Ground state of a quantum tree with four Dirichlet ends

The wires are AB, CO, FO of length 1; CF, FG, BO of length 2; AC, AD, BE, GH, GO of length 4. On each, the Hamiltonian is −d²/dx². At an end marked O, ψ = 0. At the vertices A to H, ψ is continuous and its outgoing slopes add up to zero. Bound the lowest level λ₁.

Bounds are rounded outwards (lower ones down, upper ones up), and the tabulated energies are rounded up. Gaps come from the printed bounds.

The total length is 29, and cutting AD, BE or GH would isolate a part from O, so rearrangement onto an interval with one free end gives λ₁ ≥ π²/3364 ≥ 0.00293.

The torsion function w solves −w″ = 1. Its vertex values, named after the vertices, obey Σ(own − neighbour's)/ℓ = Σℓ/2, summed over a vertex's wires, of lengths ℓ:

6A − 4B − C − D = 18
−4A + 7B − E = 14
−A + 7C − 2F = 14
−A + D = 8
−B + E = 8
−C + 4F − G = 5
−2F + 4G − H = 20
−G + H = 8

So (A, B, C, D, E, F, G, H) = (4243, 3595, 1401, 5915, 5267, 1319, 2830, 4502)/209.

wire | ℓ | w, with x from the first end | maximum | ∫w | ∫w²
AB | 1 | 4243/209 − 1087x/418 − x²/2 | 20.30 at A | 18.83 | 355.5
AC | 4 | 4243/209 − 585x/418 − x²/2 | 20.30 at A | 59.34 | 943.5
AD | 4 | 4243/209 + 4x − x²/2 | 28.30 at D | 102.54 | 2651.3
BE | 4 | 3595/209 + 4x − x²/2 | 25.20 at E | 90.14 | 2053.9
CF | 2 | 1401/209 + 168x/209 − x²/2 | 7.026 at x = 168/209 | 13.68 | 93.7
FG | 2 | 1319/209 + 1929x/418 − x²/2 | 13.54 at G | 20.52 | 219.3
GH | 4 | 2830/209 + 4x − x²/2 | 21.54 at H | 75.50 | 1447.7
BO | 2 | 3595/209 − 3177x/418 − x²/2 | 17.20 at B | 17.87 | 209.0
CO | 1 | 1401/209 − 2593x/418 − x²/2 | 6.703 at C | 3.44 | 15.5
FO | 1 | 1319/209 − 2429x/418 − x²/2 | 6.311 at F | 3.24 | 13.8
GO | 4 | 2830/209 − 579x/418 − x²/2 | 13.54 at G | 32.41 | 325.2

For a positive function, the least value of −w″/w is a lower bound (Barta), so λ₁ ≥ 1/max w ≥ 0.03533. As a trial state, w gives λ₁ ≤ ∫w/∫w² ≈ 437.5/8328, at most 0.05254.

A bound on λ₂ comes from the trace of the Green function. Between vertices it is the inverse R of the conductance matrix, and 209R has the lower triangle

A: 384
B: 256 310
C: 60 40 140
D: 384 256 60 1220
E: 256 310 40 256 1146
F: 18 12 42 18 12 138
G: 12 8 28 12 8 92 340
H: 12 8 28 12 8 92 340 1176

Setting ψ = 0 at all vertices lowers no level, and reduces Σ1/λₙ by T = Σℓ(Rᵤᵤ + Rᵤᵥ + Rᵥᵥ)/3 = (950 + 2336 + 7952 + 7064 + 640 + 1140 + 7424 + 620 + 140 + 138 + 1360)/627 = 29764/627. It leaves the lowest levels π²/16 and π²/16. So 1/λ₁ ≤ T + 16/π², or λ₁ ≥ 0.02037, and 1/λ₂ ≤ T + 32/π² − 1/0.05254, or λ₂ ≥ 0.0315. That fails to clear 0.05254.

Grounding one more vertex (ψ = 0 there) gives a lowest level of at most λ₂. The new torsion function peaks at 669/32 for A, 654/31 for B, 178/7 for C, 21.26 for D, 22.67 for E, 632/23 for F, 473/17 for G and 1376/49 for H. With A grounded it has B = 11/3, C = 113/32, D = 8, E = 35/3, F = 343/64, G = 413/32, H = 669/32 and peaks at H, so Barta gives λ₂ ≥ 0.0478.

With more digits, the energy of w is 437.51/8328.4 ≈ 0.052532, and its variance is 29/8328.4 − 0.052532² ≈ 0.0007225. Temple's inequality needs λ₂ above that energy, so 0.0478 is of no use with w. Each further step solves −v″ = w and replaces w by v. The table gives its energy and variance, and Temple's bound both with λ₂ ≥ 0.0478 and with λ₂ ≥ 0.068, which an exact count of levels proves.

step | upper | variance | lower, with 0.0478 | with 0.068 | smaller gap/upper | time so far
1 | 0.052532 | 0.0007225 | no bound | 0.00582 | 89% | <1 ms
2 | 0.049393 | 4.55×10⁻⁵ | no bound | 0.04694 | 5.0% | 2 ms
3 | 0.048423 | 1.93×10⁻⁵ | no bound | 0.04743 | 2.1% | 4 ms
4 | 0.047935 | 9.74×10⁻⁶ | no bound | 0.04744 | 1.0% | 5 ms

With the bound on λ₂ at 1.42 times the last energy, this converges slowly. On a wire of length ℓ, a solution of energy k² is fixed by its end values, which allows an exact count. The number of levels below k² is Σ⌊kℓ/π⌋ plus the number of negative Gaussian pivots of the vertex matrix with diagonal Σ cot kℓ and off-diagonals −1/sin kℓ.

Here every kℓ is below π, so only the pivots count.

k | pivots, A to H | count
0.2178 | 6.20, 4.06, 7.00, 0.294, 0.020, 3.26, 2.11, 0.032 | 0
0.2179 | 6.20, 4.05, 6.99, 0.294, 0.018, 2.78, 1.81, −0.103 | 1

The count alone gives 0.047436 ≤ λ₁ ≤ 0.047481. The iteration's best lower bound is sharper, so in all 0.04744 ≤ λ₁ ≤ 0.047481.